Temple's inequality by Wick ordering in two dimensions

(a) A particle in two dimensions has H = −∇² + V with V = x⁴/10 + x²y² + y⁴/5 + y² (ħ²/2m = 1). E₀ is its lowest energy. Enclose E₀ from the mean and variance of H in a Gaussian.
(b) As in (a), with V = x⁴/10 + x²y² + y⁴/5 + 4x² + y².

Bounds are rounded outwards (lower ones down, upper ones up), and energy variances are rounded up. Gaps and percentages come from the rounded numbers as printed.

(a) The ground state is unchanged by every reversal of coordinates that keeps V; let E₁ be the next such level. With V₀ = 9x²/16 + 25y²/16,
  V − V₀ = (1/10)(x² + 5y²/4 − 45/16)² + (7/160)(y² − 5/4)² + 3x²y²/4 + y²/4 − 55/64
V₀'s first such excited state is the one that grows as x² times its Gaussian, at 3/4 + 5/4 + 3/2 + 3/2 = 5, so E₁ ≥ 5 − 55/64 > 41/10 = ρ. If E₁ ≥ ρ, then (H − E₀)(H − ρ) ≥ 0, so a state of mean energy η < ρ and variance σ² gives Temple's bounds η − σ²/(ρ − η) ≤ E₀ ≤ η.

If a Gaussian φ² gives x the variance α, the Wick powers :x²: = x² − α, :x³: = x³ − 3αx and :x⁴: = x⁴ − 6αx² + 3α² are orthogonal, with ⟨(:xⁿ:)²⟩ = n!αⁿ. Mixed powers are their products. In them, the constant term of Hφ/φ is η and the rest gives σ².

Take φ = e^(−x²/2 − y²), with variances (1/2, 1/4). Then
  Hφ/φ = x⁴/10 + x²y² + y⁴/5 − x² − 3y² + 3
    = (1/10):x⁴: + :x²y²: + (1/5):y⁴: − (9/20):x²: − (11/5):y²: + 159/80
  σ² = (1/10)²(3/2) + (1/16) + (1/5)²(3/32) + (9/20)²(1/2) + (11/5)²(1/8) ≤ 0.788
with 77% of that from :y²:. So η = 159/80 and E₀ ≥ 159/80 − 0.788/(41/10 − 159/80) > 1.614.

Take φ = e^(−x²/2 − 3y²/4), with variances (1/2, 1/3). Then
  Hφ/φ = x⁴/10 + x²y² + y⁴/5 − x² − 5y²/4 + 5/2
    = (1/10):x⁴: + :x²y²: + (1/5):y⁴: − (11/30):x²: − (7/20):y²: + 227/120
  σ² = (1/10)²(3/2) + (1/9) + (1/5)²(8/27) + (11/30)²(1/2) + (7/20)²(2/9) ≤ 0.233
with 48% of that from :x²y²:. So η = 227/120 and E₀ ≥ 227/120 − 0.233/(41/10 − 227/120) > 1.786.

So 1.786 ≤ E₀ ≤ 1.892, a gap of 5.7% of the zero-point energy. Numerically (uncertified) E₀ ≈ 1.8536. On the same scale the lower bounds 1.614 and 1.786 miss it by 13% and 3.6%, and the upper bounds 1.988 and 1.892 by 7.3% and 2.1%.

(b) With V₀ = 4x² + 9y²/4,
  V − V₀ = x⁴/10 + (1/5)(y² − 25/8)² + x²y² − 125/64
V₀'s first such excited state is the one that grows as y² times its Gaussian, at 2 + 3/2 + 3 + 3 = 19/2, so E₁ ≥ 19/2 − 125/64 > 15/2 = ρ.

Take φ = e^(−x² − 3y²/4), with variances (1/4, 1/3). Then
  Hφ/φ = x⁴/10 + x²y² + y⁴/5 − 5y²/4 + 7/2
    = (1/10):x⁴: + :x²y²: + (1/5):y⁴: + (29/60):x²: − (3/5):y²: + 1561/480
  σ² = (1/10)²(3/32) + (1/36) + (1/5)²(8/27) + (29/60)²(1/8) + (3/5)²(2/9) ≤ 0.15
with 53% of that from :y²:. So η = 1561/480 and E₀ ≥ 1561/480 − 0.15/(15/2 − 1561/480) > 3.2167.

Take φ = e^(−13x²/12 − 2y²/3), with variances (3/13, 3/8). Then
  Hφ/φ = x⁴/10 + x²y² + y⁴/5 − 25x²/36 − 7y²/9 + 7/2
    = (1/10):x⁴: + :x²y²: + (1/5):y⁴: − (847/4680):x²: − (227/2340):y²: + 174947/54080
  σ² = (1/10)²(1944/28561) + (81/2704) + (1/5)²(243/512) + (847/4680)²(18/169) + (227/2340)²(9/32) ≤ 0.0558
with 54% of that from :x²y²:. So η = 174947/54080 and E₀ ≥ 174947/54080 − 0.0558/(15/2 − 174947/54080) > 3.2218.

So 3.2218 ≤ E₀ ≤ 3.2350, a gap of 0.41% of the zero-point energy. Numerically (uncertified) E₀ ≈ 3.23034. On the same scale the lower bounds 3.2167 and 3.2218 miss it by 0.42% and 0.26%, and the upper bounds 3.2521 and 3.2350 by 0.67% and 0.14%.